Spin conditions in density-matrix bounds: TeF⁺, (12e, 8o)

The bond length is set to 1.88 Å. H is the Coulomb Hamiltonian of 12 electrons in the 8 natural orbitals of a CASSCF/def2-SVP (core potential on Te) solution, averaged equally over ³A₂ and ¹A₁, with 10 inner orbitals (5 a₁, 1 a₂, 2 b₁, 2 b₂) kept full. This finite model is defined by its integrals in double precision, and its lower bounds say nothing about the continuum.

Orbitals (C2v labels; main atomic weights):
1 (a₁): F 2sσ
2 (a₁): Te 5sσ
3 (b₁), 4 (b₂): F 2pπ
5 (a₁): σ; F 2p 74%, Te 5p 22%
6 (b₁), 7 (b₂): Te 5pπ
8 (a₁): σ*; Te 5p 59%, F 2p 19%, non-valence 15%

The determinant Φ with occupations |22222110⟩ and unpaired spins up lies at −366.0095 hartree. E is H's lowest triplet eigenvalue, in millihartree (mEh) from there, and −E will be called the correlation energy. How much does each way of imposing the spin tighten the lower bound, and can the bounds order the triplet and the singlet of this H?

Energy bounds are rounded outwards (lower ones down, upper ones up). The gaps and percentages that follow come from the printed numbers.

⟨H⟩ is linear in the one- and two-electron density matrices (the moments), so its minimum under conditions that every state obeys is a lower bound, here certified in interval arithmetic. The minimizing moments are called the optimum. With annihilators a, occupations n = a†a and their total N, ⟨B†B⟩ ≥ 0 for any linear combination B of monomials aa (D), a†a† (Q) or a†a (G). For aaa (T1) or a†aa (T2), the three-electron terms cancel in ⟨B†B + BB†⟩ ≥ 0. T2′ is ⟨B†B + CC†⟩ ≥ 0, where C is of type a†aa and B adds single annihilators to it.

Full CI (96 ³A₂ functions) gives a state Ψ with the leading weights |22222110⟩ 0.966, |22220112⟩ 0.016, |22121211⟩ 0.0061, |22211121⟩ 0.0061, |22221111⟩ 0.0013, |22112220⟩ 0.00079 and occupations 2.000, 1.998, 1.991, 1.991, 1.951, 1.008, 1.008, 0.052. Ψ proves E ≤ −46.561 and is numerically exact, so a lower bound's gap to that is its own slack. The lowest singlet (¹A₁, led by |22222200⟩ 0.481, |22222020⟩ 0.481) is at most −4.126 and the lowest quintet (⁵B₁, led by |22212111⟩ 0.958, |22211112⟩ 0.021) is at most 338.9.

With only ⟨X(N − 12)⟩ = 0, for X = 1 or a†a, every spin is admitted. ⟨X(S_z − 1)⟩ = 0 admits every S ≥ 1. ⟨S²⟩ = 2 on spin-averaged moments admits mixtures, such as 2/3 singlet and 1/3 quintet (2/3×0 + 1/3×6 = 2). Those trial states give 2/3×(−4.126) + 1/3×338.9 ≈ 110.2, which is above E, so this mixture does no harm. One can also fix ⟨S²⟩ together with any S_z of the triplet. In the top component, S_z = 1, which is Ψ's and has 7 ↑ and 5 ↓ electrons, ⟨S₋S₊⟩ = 2 − 1×2 = 0, so ⟨XS₊⟩ = 0 as well.

Lower bounds on E, with gaps over the correlation energy (– was not run):
imposed | moments | DQG | DQG+T1 | DQG+T1+T2′ | seconds | ⟨S²⟩ at DQG
no spin | 352 | −49.41 (6.1%) | −48.60 (4.4%) | −46.703 (0.30%) | 0.2/0.4/2.6 | 1.99
S², averaged | 352 | −49.36 (6.0%) | −48.507 (4.2%) | −46.703 (0.30%) | 0.2/0.4/2.6 | 2.00
S_z = 1 alone | 876 | −47.252 (1.5%) | −47.093 (1.1%) | – | 1.2/2.0 | 2.00
S², S_z = 0 | 876 | −48.98 (5.2%) | −48.241 (3.6%) | – | 1/2.1 | 2.00
S², S_z = 1, S₊ | 876 | −47.236 (1.4%) | −47.081 (1.1%) | −46.566 (0.011%) | 1.4/2.5/16 | 2.00

The top component closes 76% of the averaged DQG gap.

Even in the top component, the DQG optimum violates T1, for example on orbitals 2 [Te 5sσ], 3, 4 [F 2pπ] and 6, 7 [Te 5pπ]. Take B₁ = a₄↓a₃↓a₂↓, B₂ = a₇↓a₃↓a₂↓ and B₃ = a₇↓a₆↓a₂↓ (braces are anticommutators).
rounded mean of | Ψ | DQG
{B₁†, B₁} = n₂↓n₃↓n₄↓ + (1−n₂↓)(1−n₃↓)(1−n₄↓) = 1 − n₂↓ − n₃↓ − n₄↓ + n₂↓n₃↓ + n₂↓n₄↓ + n₃↓n₄↓ | 0.98344 | 0.98318
{B₂†, B₂} = n₂↓n₃↓n₇↓ + (1−n₂↓)(1−n₃↓)(1−n₇↓) | 0.00734 | 0.00766
{B₃†, B₃} = n₂↓n₆↓n₇↓ + (1−n₂↓)(1−n₆↓)(1−n₇↓) | 0.00210 | 0.00136
{B₁†, B₂} = [n₂↓n₃↓ − (1−n₂↓)(1−n₃↓)]a†₄↓a₇↓ = −(1 − n₂↓ − n₃↓)a†₄↓a₇↓ | 0.01866 | 0.01547
{B₁†, B₃} = [n₂↓ + (1−n₂↓)]a†₃↓a†₄↓a₇↓a₆↓ = a†₃↓a†₄↓a₇↓a₆↓ | −0.02720 | −0.02986
{B₂†, B₃} = [n₂↓n₇↓ − (1−n₂↓)(1−n₇↓)]a†₃↓a₆↓ = −(1 − n₂↓ − n₇↓)a†₃↓a₆↓ | 0.00144 | 0.00177
For B = B₁ − 7B₂ + 23B₃, the last column gives ⟨B†B + BB†⟩ = 0.98318 + 49×0.00766 + 529×0.00136 − 14×0.01547 − 46×0.02986 − 322×0.00177 = −0.08212, against 0.47788 in Ψ. Alone, this 3×3 block gives E ≥ −47.234, closing 0.3% of the gap.

There too, the DQG optimum violates T2, for example on orbitals 3 [F 2pπ], 5 [σ], 6 [Te 5pπ] and 8 [σ*]. Take B₁ = a†₈↑a₅↓a₃↓ and B₂ = a†₃↑a₆↓a₃↓.
rounded mean of | Ψ | DQG
{B₁†, B₁} = n₃↓n₅↓(1−n₈↑) + (1−n₃↓)(1−n₅↓)n₈↑ = n₈↑ + n₃↓n₅↓ − n₃↓n₈↑ − n₅↓n₈↑ | 0.96655 | 0.96559
{B₂†, B₂} = (1−n₃↑)n₃↓n₆↓ + n₃↑(1−n₃↓)(1−n₆↓) | 0.00011 | 0.00002
{B₁†, B₂} = [n₃↓ + (1−n₃↓)]a†₃↑a†₅↓a₈↑a₆↓ = a†₃↑a†₅↓a₈↑a₆↓ | −0.00826 | −0.01125
In the last column the cross term's size exceeds the Cauchy–Schwarz limit √(0.96559×0.00002) = 0.00439. For B = B₁ + 54B₂, ⟨B†B + BB†⟩ = 0.96559 + 2916×0.00002 − 108×0.01125 = −0.19109, against 0.39523 in Ψ. Alone, this 2×2 block gives E ≥ −47.232, closing 0.6% of the gap.

With averaged moments, the DQG optimum violates T1, for example on orbitals 5 [σ], 6 [Te 5pπ] and 8 [σ*]. Take B₁ = a₈↓a₈↑a₆↑, B₂ = a₈↑a₆↑a₅↓ and B₃ = a₈↑a₆↓a₅↑.
rounded mean of | averaged Ψ | DQG
{B₁†, B₁} = n₆↑n₈↑n₈↓ + (1−n₆↑)(1−n₈↑)(1−n₈↓) = 1 − n₆↑ − n₈↑ − n₈↓ + n₆↑n₈↑ + n₆↑n₈↓ + n₈↑n₈↓ | 0.4926 | 0.4957
{B₂†, B₂} = n₅↓n₆↑n₈↑ + (1−n₅↓)(1−n₆↑)(1−n₈↑) | 0.0078 | 0.0058
{B₃†, B₃} = n₅↑n₆↓n₈↑ + (1−n₅↑)(1−n₆↓)(1−n₈↑) | 0.0015 | 0.0009
{B₁†, B₂} = [n₆↑n₈↑ − (1−n₆↑)(1−n₈↑)]a†₈↓a₅↓ = −(1 − n₆↑ − n₈↑)a†₈↓a₅↓ | −0.0141 | −0.0197
{B₁†, B₃} = −[n₈↑ + (1−n₈↑)]a†₆↑a†₈↓a₆↓a₅↑ = −a†₆↑a†₈↓a₆↓a₅↑ | 0.0123 | 0.0255
{B₂†, B₃} = [n₈↑ + (1−n₈↑)]a†₅↓a†₆↑a₆↓a₅↑ = a†₅↓a†₆↑a₆↓a₅↑ | −0.0006 | 0.0028
For B = B₁ + 5B₂ − 9B₃, the last column gives ⟨B†B + BB†⟩ = 0.4957 + 25×0.0058 + 81×0.0009 − 10×0.0197 − 18×0.0255 − 90×0.0028 = −0.1944, against 0.5007 in the averaged Ψ.

The singlet is bounded with averaged moments and ⟨S²⟩ = 0. With the top component's bounds and the two trial energies, that encloses its height above the triplet.
conditions | singlet ≥ | at least | at most
DQG | −5.976 | −5.976 − (−46.561) = 40.585 | −4.126 − (−47.236) = 43.110
DQG+T1 | −5.653 | −5.653 − (−46.561) = 40.908 | −4.126 − (−47.081) = 42.955
DQG+T1+T2′ | −4.214 | −4.214 − (−46.561) = 42.347 | −4.126 − (−46.566) = 42.440
DQG proves that the triplet is the lower of the two in these orbitals, and the last rung pins the splitting to a width of 0.093, or 0.22% of the trial energies' difference.